What an optimal P, Q and G certificate looks like

Example 1: oxirene, in 6-31+G

Oxirene (C₂H₂O, SMILES C1=CO1, with its heavy atoms numbered from the left). Its nuclei are fixed at these points, in Å:
C1 0 −0.636 0.453
C2 0 0.636 0.453
O 0 0 −0.867
H4 0 −1.649 0.747
H5 0 1.649 0.747
We keep 16 electrons in 40 localized RHF/6-31+G orbitals, and freeze 6 core electrons. Filled in Hartree–Fock: 1 = σ(C1–C2), 2 = πx(C1–C2), 3 = σ(C1–C2–O), 4 = sp(C1) − sp(C2) − py(O), 5 = σ(C1–H4), 6 = σ(C2–H5), 7 = s(O), 8 = px(O). Empty: 9 = σ*(C1–C2), 10 = πx*(C1–C2), 11 = σ*(C1–O), 12 = σ*(C1–H4), 13 = σ*(C2–O), 14 = σ*(C2–H5). Outer (empty, and beyond the valence shells): 15–22 = s, s′, px, py, pz, px′, py′, pz′ on C1; 23–30 = s, s′, px, py, pz, px′, py′, pz′ on C2; 31–38 = s, s′, px, py, pz, px′, py′, pz′ on O; 39 = s on H4; 40 = s on H5.

H is the Hamiltonian in these orbitals, defined by its integrals rounded to doubles, and E₀ is its lowest singlet energy, in this finite basis and not the continuum. Energies are in millihartree, measured from the Hartree–Fock energy, rounded to −151.51288 hartree. Hartree–Fock means the solution that our iterations reach, which need not be the lowest. Bounds are proved, rounding errors included, and other numbers are only computed. The bounds are rounded outwards, and the windows between them come from the printed numbers. A solve can stop short of its optimum, usually by under 0.1 millihartree, so two solves of the same program can differ slightly.

A lower bound L comes from a semidefinite program that writes H − L as a sum of squares, plus terms that vanish at this electron number and spin. The P, Q and G conditions supply the squares O†O in which O is a sum of terms a_p a_q (P), of terms a†_p a†_q (Q), or of terms a†_p a_q and a constant (G).

An upper bound comes from a trial state, for which we try two or more choices of orbitals and starting point, suggested by a rough solve of a larger program that also has squares of cubic operators, and keep the most promising. Apart from the bound, we compute the state's second-order perturbation correction, from a random sample of its terms if there are too many to sum.

A selected-CI trial state of about 1 million determinants in natural orbitals gives E₀ ≤ −336.3, and second-order perturbation theory would lower its energy by 4.7. P, Q and G give E₀ ≥ −438.4, so the window between the bounds is 102.1 wide.

Each condition splits into blocks by the spin of O. Singlet P has the terms b(p,q) = (a_p↑ a_q↓ + a_q↑ a_p↓)/√2 and b(p,p) = a_p↑ a_p↓, and singlet Q has their adjoints. Singlet G has e(p,q) = (a†_p↑ a_q↑ + a†_p↓ a_q↓)/√2. For a triplet block we show one spin component, which carries the weight of all three. Every term of G has its Hartree–Fock mean subtracted. A block's weight is the sum of its squared coefficients, its rank counts its orthogonal squares that weigh over 1 millihartree, and its slack is the mean of its squares in the trial state. The slacks add up to the window, apart from rounding. A spin multiplet of squares counts once in the rank, and in full in the weight.
block | rank | weight | slack
singlet P | 514 | 41000 | 8.81
triplet P | 431 | 79000 | 8.18
singlet Q | 24 | 2000 | 6.79
triplet Q | 4 | 600 | 2.02
singlet G | 274 | 42000 | 57.29
triplet G | 165 | 22000 | 18.86

Let Z be a block's Gram matrix, so that its squares sum to Σ Z_AB A†B over its terms A and B. A term's weight is Z_AA. Completing the square on A splits off Z_AA O†O, with O = Σ_B (Z_AB/Z_AA) B. The bound is tight only if O nearly annihilates the ground state. If Hartree–Fock dominates that state, O is built mostly of terms that annihilate Hartree–Fock, and uses the other terms X to cancel what correlation leaves. If X is nearly orthogonal to the rest of those, its best coefficient is about −Σ_B c_B ⟨X†B⟩/⟨X†X⟩, where the c_B are the coefficients of the terms that annihilate Hartree–Fock. Below, means are in the trial state, in thousandths.

Singlet P. Here are some of its heaviest terms.
term | orbitals | weight
b(39,39) | outer s(H4) | 360
b(40,6) | outer s(H5) and σ(C2–H5) | 290
b(39,12) | outer s(H4) and σ*(C1–H4) | 240
b(38,35) | outer pz′(O) and outer pz(O) | 190
b(39,18) | outer s(H4) and outer py(C1) | 170
b(21,21) | outer py′(C1) | 170
b(20,16) | outer px′(C1) and outer s′(C1) | 170
b(14,6) | σ*(C2–H5) and σ(C2–H5) | 160

Complete the square on b(39,39). The largest term of O that doesn't annihilate Hartree–Fock is X = b(5,5), for σ(C1–H4), with ⟨X†X⟩ = 981. The largest that do are these.
term B | orbitals | coefficient | ⟨B†B⟩ | ⟨X†B⟩
b(39,39) | outer s(H4) | 1.00 | 0.47 | −21
b(12,12) | σ*(C1–H4) | 0.32 | 5.9 | −74
b(39,12) | outer s(H4) and σ*(C1–H4) | 0.27 | 0.070 | −7
b(12,5) | σ*(C1–H4) and σ(C1–H4) | −0.27 | 5.2 | −11
b(39,5) | outer s(H4) and σ(C1–H4) | −0.26 | 0.73 | 8
b(18,12) | outer py(C1) and σ*(C1–H4) | −0.19 | 0.079 | −4
b(18,5) | outer py(C1) and σ(C1–H4) | 0.19 | 0.80 | 2
b(39,16) | outer s(H4) and outer s′(C1) | 0.15 | 0.0058 | 2
These suggest −(−1.00·21 − 0.32·74 − 0.27·7 + 0.27·11 − 0.26·8 + 0.19·4 + 0.19·2 + 0.15·2)/981 = 0.045 for the coefficient of X, and the certificate has 0.064.
With only the terms that annihilate Hartree–Fock, ⟨O†O⟩ would be 2.5. With all its terms it is 0.43.

Complete the square on b(14,6). The largest term of O that doesn't annihilate Hartree–Fock is X = b(6,6), for σ(C2–H5), with ⟨X†X⟩ = 981. The largest that do are these.
term B | orbitals | coefficient | ⟨B†B⟩ | ⟨X†B⟩
b(40,6) | outer s(H5) and σ(C2–H5) | 1.11 | 0.73 | 8
b(14,6) | σ*(C2–H5) and σ(C2–H5) | 1.00 | 5.2 | −11
b(26,6) | outer py(C2) and σ(C2–H5) | 0.83 | 0.79 | −2
b(40,40) | outer s(H5) | −0.58 | 0.48 | −21
b(40,14) | outer s(H5) and σ*(C2–H5) | −0.49 | 0.070 | −7
b(14,14) | σ*(C2–H5) | −0.42 | 5.9 | −73
b(29,6) | outer py′(C2) and σ(C2–H5) | −0.42 | 0.23 | 5
b(26,14) | outer py(C2) and σ*(C2–H5) | −0.39 | 0.079 | 4
These suggest −(1.11·8 − 1.00·11 − 0.83·2 + 0.58·21 + 0.49·7 + 0.42·73 − 0.42·5 − 0.39·4)/981 = −0.040 for the coefficient of X, and the certificate has −0.043.
With only the terms that annihilate Hartree–Fock, ⟨O†O⟩ would be 2.8. With all its terms it is 1.3.

Triplet P. Here are some of its heaviest terms.
term | orbitals | weight
a36↑ a8↑ | outer px′(O) and px(O) | 940
a40↑ a6↑ | outer s(H5) and σ(C2–H5) | 870
a37↑ a4↑ | outer py′(O) and sp(C1) − sp(C2) − py(O) | 760
a32↑ a7↑ | outer s′(O) and s(O) | 660
a32↑ a8↑ | outer s′(O) and px(O) | 530
a33↑ a8↑ | outer px(O) and px(O) | 530
a9↑ a1↑ | σ*(C1–C2) and σ(C1–C2) | 480
a38↑ a7↑ | outer pz′(O) and s(O) | 460

Complete the square on a36↑ a8↑. Its largest terms are these.
term B | orbitals | coefficient | ⟨B†B⟩
a36↑ a8↑ | outer px′(O) and px(O) | 1.00 | 0.29
a32↑ a7↑ | outer s′(O) and s(O) | 0.48 | 0.35
a33↑ a8↑ | outer px(O) and px(O) | −0.40 | 0.66
a31↑ a7↑ | outer s(O) and s(O) | −0.37 | 1.1
a32↑ a3↑ | outer s′(O) and σ(C1–C2–O) | 0.29 | 0.41
a38↑ a3↑ | outer pz′(O) and σ(C1–C2–O) | 0.28 | 0.59
With only the terms that annihilate Hartree–Fock, ⟨O†O⟩ would be 0.28. With all its terms it is 0.27.

Singlet Q. Here are some of its heaviest terms.
term | orbitals | weight
b(7,7)† | s(O) | 370
b(6,6)† | σ(C2–H5) | 220
b(1,1)† | σ(C1–C2) | 160
b(8,7)† | px(O) and s(O) | 160
b(8,8)† | px(O) | 140
b(7,4)† | s(O) and sp(C1) − sp(C2) − py(O) | 100
b(3,3)† | σ(C1–C2–O) | 84
b(2,1)† | πx(C1–C2) and σ(C1–C2) | 56

Complete the square on b(7,7)†. The largest term of O that doesn't annihilate Hartree–Fock is X = b(13,13)†, for σ*(C2–O), with ⟨X†X⟩ = 963. The largest that do are these.
term B | orbitals | coefficient | ⟨B†B⟩ | ⟨X†B⟩
b(7,7)† | s(O) | 1.00 | 3.6 | −22
b(8,8)† | px(O) | 0.33 | 4.2 | −14
b(4,4)† | sp(C1) − sp(C2) − py(O) | 0.29 | 10.2 | −51
b(3,3)† | σ(C1–C2–O) | 0.17 | 7.2 | −49
b(13,4)† | σ*(C2–O) and sp(C1) − sp(C2) − py(O) | 0.12 | 22.9 | 13
b(11,4)† | σ*(C1–O) and sp(C1) − sp(C2) − py(O) | −0.12 | 22.9 | −1
b(13,3)† | σ*(C2–O) and σ(C1–C2–O) | −0.10 | 20.1 | 6
These suggest −(−1.00·22 − 0.33·14 − 0.29·51 − 0.17·49 + 0.12·13 + 0.12·1 − 0.10·6)/963 = 0.051 for the coefficient of X, and the certificate has 0.076.
With only the terms that annihilate Hartree–Fock, ⟨O†O⟩ would be 9.7. With all its terms it is 4.0.

Triplet Q. Here are some of its heaviest terms.
term | orbitals | weight
a†11↑ a†3↑ | σ*(C1–O) and σ(C1–C2–O) | 160
a†11↑ a†4↑ | σ*(C1–O) and sp(C1) − sp(C2) − py(O) | 46
a†10↑ a†2↑ | πx*(C1–C2) and πx(C1–C2) | 31
a†11↑ a†7↑ | σ*(C1–O) and s(O) | 22
a†9↑ a†1↑ | σ*(C1–C2) and σ(C1–C2) | 14

Complete the square on a†11↑ a†3↑. The largest term of O that doesn't annihilate Hartree–Fock is X = a†37↑ a†11↑, for outer py′(O) and σ*(C1–O), with ⟨X†X⟩ = 975. The largest that do are these.
term B | orbitals | coefficient | ⟨B†B⟩ | ⟨X†B⟩
a†11↑ a†3↑ | σ*(C1–O) and σ(C1–C2–O) | 1.00 | 13.1 | 0
a†13↑ a†3↑ | σ*(C2–O) and σ(C1–C2–O) | 0.67 | 13.1 | 0
a†11↑ a†4↑ | σ*(C1–O) and sp(C1) − sp(C2) − py(O) | 0.53 | 16.7 | −11
a†11↑ a†7↑ | σ*(C1–O) and s(O) | 0.35 | 8.8 | 0
a†13↑ a†7↑ | σ*(C2–O) and s(O) | 0.33 | 8.8 | 0
a†13↑ a†4↑ | σ*(C2–O) and sp(C1) − sp(C2) − py(O) | −0.30 | 16.7 | 0
a†10↑ a†2↑ | πx*(C1–C2) and πx(C1–C2) | 0.18 | 10.0 | 0
These suggest −(−0.53·11)/975 = 0.006 for the coefficient of X, and the certificate has 0.008.
With only the terms that annihilate Hartree–Fock, ⟨O†O⟩ would be 7.8. With all its terms it is 7.6.

Singlet G. Here are some of its heaviest terms.
term | orbitals | weight
e(1,9) | σ*(C1–C2) → σ(C1–C2) | 720
e(8,36) | outer px′(O) → px(O) | 560
e(5,12) | σ*(C1–H4) → σ(C1–H4) | 500
e(5,39) | outer s(H4) → σ(C1–H4) | 490
e(4,37) | outer py′(O) → sp(C1) − sp(C2) − py(O) | 490
e(7,32) | outer s′(O) → s(O) | 480
e(3,11) | σ*(C1–O) → σ(C1–C2–O) | 420
e(8,33) | outer px(O) → px(O) | 410

Complete the square on e(1,9). The largest term of O that doesn't annihilate Hartree–Fock is X = e(10,2), for πx(C1–C2) → πx*(C1–C2), with ⟨X†X⟩ = 946. The largest that do are these.
term B | orbitals | coefficient | ⟨B†B⟩ | ⟨X†B⟩
e(1,9) | σ*(C1–C2) → σ(C1–C2) | 1.00 | 12.8 | −74
e(2,10) | πx*(C1–C2) → πx(C1–C2) | 0.33 | 51.0 | −174
e(6,6) | σ(C2–H5) | −0.22 | 21.8 | 0
e(5,5) | σ(C1–H4) | 0.22 | 21.8 | 0
e(14,14) | σ*(C2–H5) | −0.21 | 16.5 | 0
e(12,12) | σ*(C1–H4) | 0.21 | 16.5 | 0
e(1,16) | outer s′(C1) → σ(C1–C2) | 0.18 | 0.068 | 1
These suggest −(−1.00·74 − 0.33·174 + 0.18·1)/946 = 0.139 for the coefficient of X, and the certificate has 0.185.
With only the terms that annihilate Hartree–Fock, ⟨O†O⟩ would be 56.4. With all its terms it is 3.6.

Complete the square on e(8,36). The largest term of O that doesn't annihilate Hartree–Fock is X = e(33,8), for px(O) → outer px(O), with ⟨X†X⟩ = 991. The largest that do are these.
term B | orbitals | coefficient | ⟨B†B⟩ | ⟨X†B⟩
e(8,36) | outer px′(O) → px(O) | 1.00 | 3.0 | 20
e(8,33) | outer px(O) → px(O) | −0.52 | 13.3 | −43
e(7,32) | outer s′(O) → s(O) | 0.47 | 0.37 | 7
e(7,31) | outer s(O) → s(O) | −0.44 | 5.4 | −32
e(4,37) | outer py′(O) → sp(C1) − sp(C2) − py(O) | −0.35 | 1.4 | −16
e(3,38) | outer pz′(O) → σ(C1–C2–O) | 0.29 | 0.61 | 9
e(4,34) | outer py(O) → sp(C1) − sp(C2) − py(O) | 0.24 | 3.8 | 32
These suggest −(1.00·20 + 0.52·43 + 0.47·7 + 0.44·32 + 0.35·16 + 0.29·9 + 0.24·32)/991 = −0.076 for the coefficient of X, and the certificate has −0.116.
With only the terms that annihilate Hartree–Fock, ⟨O†O⟩ would be 65.0. With all its terms it is 2.1.

Triplet G. Here are some of its heaviest terms.
term | orbitals | weight
a†6↓ a40↑ | outer s(H5) → σ(C2–H5) | 730
a†6↓ a14↑ | σ*(C2–H5) → σ(C2–H5) | 420
a†8↓ a36↑ | outer px′(O) → px(O) | 350
a†4↓ a37↑ | outer py′(O) → sp(C1) − sp(C2) − py(O) | 320
a†7↓ a7↑ | s(O) | 260
a†7↓ a32↑ | outer s′(O) → s(O) | 250
a†5↓ a18↑ | outer py(C1) → σ(C1–H4) | 250
a†1↓ a9↑ | σ*(C1–C2) → σ(C1–C2) | 250

Complete the square on a†6↓ a40↑. The largest term of O that doesn't annihilate Hartree–Fock is X = a†14↓ a6↑, for σ(C2–H5) → σ*(C2–H5), with ⟨X†X⟩ = 982. The largest that do are these.
term B | orbitals | coefficient | ⟨B†B⟩ | ⟨X†B⟩
a†6↓ a40↑ | outer s(H5) → σ(C2–H5) | 1.00 | 0.68 | 5
a†6↓ a14↑ | σ*(C2–H5) → σ(C2–H5) | 0.43 | 6.8 | 73
a†6↓ a26↑ | outer py(C2) → σ(C2–H5) | 0.36 | 0.18 | −3
a†6↓ a29↑ | outer py′(C2) → σ(C2–H5) | −0.32 | 0.045 | 5
a†40↓ a40↑ | outer s(H5) | −0.13 | 0.61 | 0
a†6↓ a30↑ | outer pz′(C2) → σ(C2–H5) | −0.11 | 0.035 | 1
a†6↓ a18↑ | outer py(C1) → σ(C2–H5) | 0.11 | 0.041 | 0
These suggest −(1.00·5 + 0.43·73 − 0.36·3 − 0.32·5 − 0.11·1)/982 = −0.034 for the coefficient of X, and the certificate has −0.042.
With only the terms that annihilate Hartree–Fock, ⟨O†O⟩ would be 2.3. With all its terms it is 0.25.

Complete the square on a†7↓ a32↑. The largest term of O that doesn't annihilate Hartree–Fock is X = a†33↓ a8↑, for px(O) → outer px(O), with ⟨X†X⟩ = 980. The largest that do are these.
term B | orbitals | coefficient | ⟨B†B⟩ | ⟨X†B⟩
a†7↓ a32↑ | outer s′(O) → s(O) | 1.00 | 0.094 | −2
a†4↓ a37↑ | outer py′(O) → sp(C1) − sp(C2) − py(O) | −0.68 | 0.29 | 3
a†8↓ a36↑ | outer px′(O) → px(O) | 0.66 | 0.80 | −20
a†7↓ a38↑ | outer pz′(O) → s(O) | −0.56 | 0.22 | 3
a†3↓ a38↑ | outer pz′(O) → σ(C1–C2–O) | 0.42 | 0.10 | −1
a†3↓ a35↑ | outer pz(O) → σ(C1–C2–O) | −0.24 | 0.35 | 2
a†7↓ a35↑ | outer pz(O) → s(O) | 0.23 | 0.72 | −5
a†4↓ a34↑ | outer py(O) → sp(C1) − sp(C2) − py(O) | 0.22 | 0.87 | −5
These suggest −(−1.00·2 − 0.68·3 − 0.66·20 − 0.56·3 − 0.42·1 − 0.24·2 − 0.23·5 − 0.22·5)/980 = 0.023 for the coefficient of X, and the certificate has 0.046.
With only the terms that annihilate Hartree–Fock, ⟨O†O⟩ would be 5.1. With all its terms it is 1.3.

Example 2: cyclopentadienone, in 6-31G

The definitions and methods carry over from above, with every symbol now referring to this example.

Cyclopentadienone (C₅H₄O, SMILES O=C1C=CC=C1, with its heavy atoms numbered from the left). Its nuclei are fixed at these points, in Å:
O 0 0 2.029
C2 0 0 0.825
C3 0 −1.187 −0.089
C4 0 −0.74 −1.345
C5 0 0.74 −1.345
C6 0 1.187 −0.089
H7 0 −2.199 0.266
H8 0 −1.322 −2.249
H9 0 1.322 −2.249
H10 0 2.199 0.266
We keep 30 electrons in 56 localized RHF/6-31G orbitals, and freeze 12 core electrons. Filled in Hartree–Fock: 1 = sp(O), 2 = py(O), 3 = σ(O–C2), 4 = πx(O–C2), 5 = σ(C2–C3), 6 = σ(C2–C6), 7 = σ(C3–C4), 8 = πx(C3–C4), 9 = σ(C3–H7), 10 = σ(C4–C5), 11 = σ(C4–H8), 12 = σ(C5–C6), 13 = πx(C5–C6), 14 = σ(C5–H9), 15 = σ(C6–H10). Empty: 16 = σ*(O–C2), 17 = πx*(O–C2), 18 = σ*(C2–C3), 19 = σ*(C2–C6), 20 = σ*(C3–C4), 21 = πx*(C3–C4), 22 = σ*(C3–H7), 23 = σ*(C4–C5), 24 = σ*(C4–H8), 25 = σ*(C5–C6), 26 = πx*(C5–C6), 27 = σ*(C5–H9), 28 = σ*(C6–H10). Outer (empty, and beyond the valence shells): 29–32 = s, px, py, pz on O; 33–36 = s, px, py, pz on C2; 37–40 = s, px, py, pz on C3; 41–44 = s, px, py, pz on C4; 45–48 = s, px, py, pz on C5; 49–52 = s, px, py, pz on C6; 53 = s on H7; 54 = s on H8; 55 = s on H9; 56 = s on H10.

Energies are in millihartree, measured from the Hartree–Fock energy, rounded to −266.36679 hartree.

A selected-CI trial state of about 500,000 determinants in localized orbitals gives E₀ ≤ −560.4, and second-order perturbation theory would lower its energy by 41.2. P, Q and G give E₀ ≥ −841.4, so the window between the bounds is 281.0 wide.

block | rank | weight | slack
singlet P | 802 | 35000 | 24.28
triplet P | 599 | 65000 | 23.39
singlet Q | 56 | 3700 | 17.34
triplet Q | 10 | 480 | 1.77
singlet G | 612 | 72000 | 171.45
triplet G | 337 | 32000 | 42.68

Singlet P. Here are some of its heaviest terms.
term | orbitals | weight
b(55,55) | outer s(H9) | 270
b(56,56) | outer s(H10) | 270
b(54,24) | outer s(H8) and σ*(C4–H8) | 220
b(29,29) | outer s(O) | 220
b(56,28) | outer s(H10) and σ*(C6–H10) | 220
b(53,9) | outer s(H7) and σ(C3–H7) | 200
b(55,14) | outer s(H9) and σ(C5–H9) | 200
b(32,29) | outer pz(O) and outer s(O) | 190

Complete the square on b(55,55). The largest term of O that doesn't annihilate Hartree–Fock is X = b(14,14), for σ(C5–H9), with ⟨X†X⟩ = 985. The largest that do are these.
term B | orbitals | coefficient | ⟨B†B⟩ | ⟨X†B⟩
b(55,55) | outer s(H9) | 1.00 | 0.61 | −23
b(27,27) | σ*(C5–H9) | 0.35 | 6.3 | −77
b(27,14) | σ*(C5–H9) and σ(C5–H9) | −0.33 | 3.8 | −6
b(55,14) | outer s(H9) and σ(C5–H9) | −0.31 | 0.48 | 5
b(55,27) | outer s(H9) and σ*(C5–H9) | 0.26 | 0.063 | −7
These suggest −(−1.00·23 − 0.35·77 + 0.33·6 − 0.31·5 − 0.26·7)/985 = 0.052 for the coefficient of X, and the certificate has 0.076.
With only the terms that annihilate Hartree–Fock, ⟨O†O⟩ would be 3.2. With all its terms it is 0.71.

Complete the square on b(29,29). The largest term of O that doesn't annihilate Hartree–Fock is X = b(2,2), for py(O), with ⟨X†X⟩ = 982. The largest that do are these.
term B | orbitals | coefficient | ⟨B†B⟩ | ⟨X†B⟩
b(29,29) | outer s(O) | 1.00 | 0.55 | −9
b(30,30) | outer px(O) | 0.39 | 0.49 | −3
b(31,31) | outer py(O) | 0.31 | 1.9 | −41
b(32,32) | outer pz(O) | 0.31 | 0.70 | −4
b(29,16) | outer s(O) and σ*(O–C2) | −0.27 | 0.35 | 4
b(16,16) | σ*(O–C2) | 0.27 | 3.3 | −13
b(29,1) | outer s(O) and sp(O) | 0.12 | 3.2 | 0
b(30,17) | outer px(O) and πx*(O–C2) | −0.11 | 0.76 | 4
These suggest −(−1.00·9 − 0.39·3 − 0.31·41 − 0.31·4 − 0.27·4 − 0.27·13 − 0.11·4)/982 = 0.030 for the coefficient of X, and the certificate has 0.060.
With only the terms that annihilate Hartree–Fock, ⟨O†O⟩ would be 4.5. With all its terms it is 1.9.

Triplet P. Here are some of its heaviest terms.
term | orbitals | weight
a31↑ a2↑ | outer py(O) and py(O) | 1100
a29↑ a1↑ | outer s(O) and sp(O) | 1000
a54↑ a11↑ | outer s(H8) and σ(C4–H8) | 1000
a56↑ a15↑ | outer s(H10) and σ(C6–H10) | 980
a29↑ a2↑ | outer s(O) and py(O) | 820
a30↑ a4↑ | outer px(O) and πx(O–C2) | 620
a20↑ a7↑ | σ*(C3–C4) and σ(C3–C4) | 610
a24↑ a11↑ | σ*(C4–H8) and σ(C4–H8) | 560

Complete the square on a31↑ a2↑. Its largest terms are these.
term B | orbitals | coefficient | ⟨B†B⟩
a31↑ a2↑ | outer py(O) and py(O) | 1.00 | 0.47
a29↑ a1↑ | outer s(O) and sp(O) | 0.55 | 0.49
a29↑ a3↑ | outer s(O) and σ(O–C2) | 0.22 | 2.6
a30↑ a4↑ | outer px(O) and πx(O–C2) | 0.21 | 0.39
a16↑ a3↑ | σ*(O–C2) and σ(O–C2) | −0.20 | 3.0
a32↑ a1↑ | outer pz(O) and sp(O) | 0.13 | 0.82
With only the terms that annihilate Hartree–Fock, ⟨O†O⟩ would be 0.33. With all its terms it is 0.34.

Complete the square on a54↑ a11↑. Its largest terms are these.
term B | orbitals | coefficient | ⟨B†B⟩
a54↑ a11↑ | outer s(H8) and σ(C4–H8) | 1.00 | 0.044
a24↑ a11↑ | σ*(C4–H8) and σ(C4–H8) | 0.47 | 1.1
a44↑ a11↑ | outer pz(C4) and σ(C4–H8) | −0.13 | 0.50
a48↑ a11↑ | outer pz(C5) and σ(C4–H8) | 0.11 | 0.89
a39↑ a11↑ | outer py(C3) and σ(C4–H8) | 0.11 | 0.78
a54↑ a10↑ | outer s(H8) and σ(C4–C5) | −0.10 | 0.96
a41↑ a11↑ | outer s(C4) and σ(C4–H8) | −0.09 | 0.65
a54↑ a5↑ | outer s(H8) and σ(C2–C3) | 0.09 | 0.99
With only the terms that annihilate Hartree–Fock, ⟨O†O⟩ would be 0.17. With all its terms it is 0.18.

Singlet Q. Here are some of its heaviest terms.
term | orbitals | weight
b(1,1)† | sp(O) | 350
b(11,11)† | σ(C4–H8) | 210
b(3,3)† | σ(O–C2) | 190
b(7,7)† | σ(C3–C4) | 180
b(10,10)† | σ(C4–C5) | 150
b(2,1)† | py(O) and sp(O) | 140
b(6,6)† | σ(C2–C6) | 140
b(2,2)† | py(O) | 140

Complete the square on b(1,1)†. The largest term of O that doesn't annihilate Hartree–Fock is X = b(17,17)†, for πx*(O–C2), with ⟨X†X⟩ = 955. The largest that do are these.
term B | orbitals | coefficient | ⟨B†B⟩ | ⟨X†B⟩
b(1,1)† | sp(O) | 1.00 | 2.9 | −22
b(2,2)† | py(O) | 0.28 | 3.3 | −7
b(4,4)† | πx(O–C2) | 0.25 | 24.1 | −134
b(3,3)† | σ(O–C2) | 0.21 | 3.0 | −7
b(3,1)† | σ(O–C2) and sp(O) | 0.19 | 0.95 | 1
b(17,4)† | πx*(O–C2) and πx(O–C2) | 0.19 | 21.1 | 26
b(29,1)† | outer s(O) and sp(O) | −0.10 | 7.9 | 0
These suggest −(−1.00·22 − 0.28·7 − 0.25·134 − 0.21·7 + 0.19·1 + 0.19·26)/955 = 0.056 for the coefficient of X, and the certificate has 0.092.
With only the terms that annihilate Hartree–Fock, ⟨O†O⟩ would be 8.4. With all its terms it is 4.8.

Triplet Q. Here are some of its heaviest terms.
term | orbitals | weight
a†16↑ a†3↑ | σ*(O–C2) and σ(O–C2) | 170
a†17↑ a†4↑ | πx*(O–C2) and πx(O–C2) | 99
a†17↑ a†3↑ | πx*(O–C2) and σ(O–C2) | 27
a†19↑ a†6↑ | σ*(C2–C6) and σ(C2–C6) | 16
a†17↑ a†5↑ | πx*(O–C2) and σ(C2–C3) | 15
a†17↑ a†1↑ | πx*(O–C2) and sp(O) | 13

Complete the square on a†16↑ a†3↑. The largest term of O that doesn't annihilate Hartree–Fock is X = a†26↑ a†17↑, for πx*(C5–C6) and πx*(O–C2), with ⟨X†X⟩ = 930. The largest that do are these.
term B | orbitals | coefficient | ⟨B†B⟩ | ⟨X†B⟩
a†16↑ a†3↑ | σ*(O–C2) and σ(O–C2) | 1.00 | 2.3 | 0
a†17↑ a†4↑ | πx*(O–C2) and πx(O–C2) | 0.69 | 8.8 | −3
a†19↑ a†6↑ | σ*(C2–C6) and σ(C2–C6) | −0.26 | 4.2 | 0
a†18↑ a†5↑ | σ*(C2–C3) and σ(C2–C3) | −0.26 | 4.2 | 0
a†16↑ a†1↑ | σ*(O–C2) and sp(O) | 0.20 | 6.3 | 0
a†18↑ a†2↑ | σ*(C2–C3) and py(O) | 0.15 | 8.9 | 0
a†19↑ a†2↑ | σ*(C2–C6) and py(O) | −0.15 | 8.9 | 0
a†26↑ a†4↑ | πx*(C5–C6) and πx(O–C2) | 0.14 | 34.5 | 14
These suggest −(−0.69·3 + 0.14·14)/930 = 0.000 for the coefficient of X, and the certificate has 0.015.
With only the terms that annihilate Hartree–Fock, ⟨O†O⟩ would be 4.7. With all its terms it is 5.0.

Singlet G. Here are some of its heaviest terms.
term | orbitals | weight
e(3,16) | σ*(O–C2) → σ(O–C2) | 870
e(1,29) | outer s(O) → sp(O) | 780
e(2,31) | outer py(O) → py(O) | 740
e(7,20) | σ*(C3–C4) → σ(C3–C4) | 710
e(10,23) | σ*(C4–C5) → σ(C4–C5) | 640
e(3,3) | σ(O–C2) | 610
e(6,19) | σ*(C2–C6) → σ(C2–C6) | 600
e(11,54) | outer s(H8) → σ(C4–H8) | 570

Complete the square on e(3,16). The largest term of O that doesn't annihilate Hartree–Fock is X = e(17,4), for πx(O–C2) → πx*(O–C2), with ⟨X†X⟩ = 964. The largest that do are these.
term B | orbitals | coefficient | ⟨B†B⟩ | ⟨X†B⟩
e(3,16) | σ*(O–C2) → σ(O–C2) | 1.00 | 11.6 | −68
e(4,17) | πx*(O–C2) → πx(O–C2) | 0.31 | 34.7 | −134
e(1,1) | sp(O) | 0.30 | 10.4 | 0
e(2,2) | py(O) | 0.29 | 13.9 | −1
e(3,32) | outer pz(O) → σ(O–C2) | 0.28 | 1.2 | −7
These suggest −(−1.00·68 − 0.31·134 − 0.29·1 − 0.28·7)/964 = 0.116 for the coefficient of X, and the certificate has 0.182.
With only the terms that annihilate Hartree–Fock, ⟨O†O⟩ would be 59.4. With all its terms it is 7.2.

Complete the square on e(10,23). The largest term of O that doesn't annihilate Hartree–Fock is X = e(23,10), for σ(C4–C5) → σ*(C4–C5), with ⟨X†X⟩ = 988. The largest that do are these.
term B | orbitals | coefficient | ⟨B†B⟩ | ⟨X†B⟩
e(10,23) | σ*(C4–C5) → σ(C4–C5) | 1.00 | 11.1 | −66
e(14,14) | σ(C5–H9) | −0.26 | 19.6 | 0
e(11,11) | σ(C4–H8) | 0.26 | 19.6 | 0
e(12,12) | σ(C5–C6) | −0.25 | 13.6 | 0
e(7,7) | σ(C3–C4) | 0.25 | 13.6 | 0
These suggest −(−1.00·66)/988 = 0.067 for the coefficient of X, and the certificate has 0.151.
With only the terms that annihilate Hartree–Fock, ⟨O†O⟩ would be 34.9. With all its terms it is 9.0.

Triplet G. Here are some of its heaviest terms.
term | orbitals | weight
a†9↓ a53↑ | outer s(H7) → σ(C3–H7) | 600
a†14↓ a55↑ | outer s(H9) → σ(C5–H9) | 600
a†9↓ a22↑ | σ*(C3–H7) → σ(C3–H7) | 360
a†3↓ a16↑ | σ*(O–C2) → σ(O–C2) | 360
a†14↓ a27↑ | σ*(C5–H9) → σ(C5–H9) | 350
a†2↓ a31↑ | outer py(O) → py(O) | 290
a†9↓ a39↑ | outer py(C3) → σ(C3–H7) | 290
a†14↓ a48↑ | outer pz(C5) → σ(C5–H9) | 270

Complete the square on a†9↓ a53↑. The largest term of O that doesn't annihilate Hartree–Fock is X = a†22↓ a9↑, for σ(C3–H7) → σ*(C3–H7), with ⟨X†X⟩ = 986. The largest that do are these.
term B | orbitals | coefficient | ⟨B†B⟩ | ⟨X†B⟩
a†9↓ a53↑ | outer s(H7) → σ(C3–H7) | 1.00 | 0.73 | 5
a†9↓ a22↑ | σ*(C3–H7) → σ(C3–H7) | 0.49 | 6.5 | 76
a†9↓ a39↑ | outer py(C3) → σ(C3–H7) | −0.40 | 0.20 | 4
a†9↓ a43↑ | outer py(C4) → σ(C3–H7) | 0.18 | 0.028 | 1
a†9↓ a36↑ | outer pz(C2) → σ(C3–H7) | −0.17 | 0.014 | 0
a†9↓ a40↑ | outer pz(C3) → σ(C3–H7) | 0.15 | 0.32 | −2
a†9↓ a35↑ | outer py(C2) → σ(C3–H7) | 0.14 | 0.025 | 0
These suggest −(1.00·5 + 0.49·76 − 0.40·4 + 0.18·1 − 0.15·2)/986 = −0.041 for the coefficient of X, and the certificate has −0.051.
With only the terms that annihilate Hartree–Fock, ⟨O†O⟩ would be 2.9. With all its terms it is 0.46.

Complete the square on a†3↓ a16↑. The largest term of O that doesn't annihilate Hartree–Fock is X = a†16↓ a3↑, for σ(O–C2) → σ*(O–C2), with ⟨X†X⟩ = 983. The largest that do are these.
term B | orbitals | coefficient | ⟨B†B⟩ | ⟨X†B⟩
a†3↓ a16↑ | σ*(O–C2) → σ(O–C2) | 1.00 | 3.3 | 48
a†4↓ a30↑ | outer px(O) → πx(O–C2) | −0.29 | 0.93 | −5
a†2↓ a31↑ | outer py(O) → py(O) | −0.29 | 2.4 | −8
a†3↓ a32↑ | outer pz(O) → σ(O–C2) | 0.28 | 0.32 | 9
a†3↓ a33↑ | outer s(C2) → σ(O–C2) | 0.25 | 0.090 | 4
a†3↓ a36↑ | outer pz(C2) → σ(O–C2) | 0.25 | 0.098 | 5
These suggest −(1.00·48 + 0.29·5 + 0.29·8 + 0.28·9 + 0.25·4 + 0.25·5)/983 = −0.058 for the coefficient of X, and the certificate has −0.096.
With only the terms that annihilate Hartree–Fock, ⟨O†O⟩ would be 11.3. With all its terms it is 4.0.